The magnetization curve of the spin-(½, 1, ½) Heisenberg three-leg ladder

Each cell n ∈ ℤ has spins aₙ, bₙ and cₙ of lengths ½, 1 and ½ (ħ = 1), and

H = H₀ − h Sᶻ_total, with H₀ = Σₙ [aₙ·aₙ₊₁ + bₙ·bₙ₊₁ + cₙ·cₙ₊₁ + 0.5 (aₙ·bₙ + bₙ·cₙ)].

Bound M, the ground state's Sᶻ per cell, for h ≥ 0.

Bounds on energies, M and h are rounded outwards (lower ones down, upper ones up). Widths come from the printed bounds.

Let e(h) be the ground-state energy per cell. At h = 3.2, the translates of

K = a₁·a₂ + b₁·b₂ + c₁·c₂ + 0.25 a₁·b₁ + 0.25 a₂·b₂ + 0.25 b₁·c₁ + 0.25 b₂·c₂ − 1.6 aᶻ₁ − 1.6 aᶻ₂ − 1.6 bᶻ₁ − 1.6 bᶻ₂ − 1.6 cᶻ₁ − 1.6 cᶻ₂

add up to H. The lowest sectors of K begin at −4.451 for total Sᶻ = 1 (30 states), −4.962 for 2 (17), −(91 + 5√5)/20 ≈ −5.10902 for 3 (6) and −4.4 for 4 (1). So e(3.2) ≥ −5.110.

Below, L ≤ e comes in the same way from clusters of up to ten spins, with optimized weights. These are separate certificates, which are not printed, and L(3.2) = −4.937 improves on the bound from K. A matrix-product state with ⟨H₀⟩ ≤ ε and magnetization m (both rounded safely) gives e ≤ U = ε − hm, rounded up. Reversing all spins shows that M ≥ 0 for h > 0. A ground state at h is a trial state at h′, so (h′ − h)M ≤ U(h) − L(h′), and the best h′ on each side gives the last column. A cluster certificate proves M = 2 for h > 4.619.

h | ε | m | U | L | proved M
0 | −2.6169 | 0 | −2.6169 | −2.803 | within ±0.37
0.4 | −2.5899 | 0.1277 | −2.6409 | −2.829 | 0 to 0.52
0.8 | −2.4927 | 0.2885 | −2.7235 | −2.908 | 0 to 0.68
1.2 | −2.315 | 0.4657 | −2.8738 | −3.058 | 0.05 to 0.85
1.6 | −2.0434 | 0.6593 | −3.0982 | −3.264 | 0.23 to 1.04
2 | −1.6591 | 0.8724 | −3.4039 | −3.553 | 0.43 to 1.25
2.4 | −1.1645 | 1.0972 | −3.7977 | −3.928 | 0.66 to 1.43
2.8 | −0.637 | 1.3007 | −4.2789 | −4.4 | 0.90 to 1.58
3.2 | −0.1489 | 1.4637 | −4.8327 | −4.937 | 1.13 to 1.71
3.6 | 0.313 | 1.5998 | −5.4462 | −5.537 | 1.30 to 1.79
4 | 0.7658 | 1.7191 | −6.1106 | −6.205 | 1.46 to 1.87
4.4 | 1.2955 | 1.8449 | −6.822 | −6.873 | 1.60 to 1.95
4.8 | 2 | 2 | −7.6 | −7.6 | 2

The trial magnetization rises at every step of this grid until it saturates.

At h = 2.4, the rows 1.6 and 3.2 give (−3.264 + 3.7977)/0.8 ≤ M ≤ (−3.7977 + 4.937)/0.8. That interval depends on the cluster (a run of sites in the order a₁, b₁, c₁, a₂, …) as follows.

best of up to three clusters of each length, by the sum of both L | L(1.6) | L(3.2) | M(2.4) | width, as a part of saturation | time
a₁…c₂ | −3.651 | −5.11 | 0.18 to 1.65 | 74% | 0.08 s
b₁…b₃ | −3.456 | −4.943 | 0.42 to 1.44 | 51% | 0.2 s
a₁…b₃ | −3.374 | −4.941 | 0.52 to 1.43 | 46% | 0.6 s
a₁…c₃ | −3.29 | −4.939 | 0.63 to 1.43 | 40% | 1 s
first table (up to 10 spins) | −3.264 | −4.937 | 0.66 to 1.43 | 39% | 3 s

The rounded table can't prove an exactly flat plateau, but it limits how wide one can be. A state of magnetization M has ⟨H₀⟩ ≥ L + hM for every row of the first table. To be a ground state it must lie at or below every trial energy, which is possible only between the fields listed here for chosen values of M.

M | ⟨H₀⟩ ≥ | lowest h | highest h
0 | −2.803 | 0 | (−2.315 + 2.803)/0.4657 ≤ 1.05
1 | −1.528 | (−1.528 + 2.0434)/(1 − 0.6593) ≥ 1.51 | (−0.637 + 1.528)/(1.3007 − 1) ≤ 2.97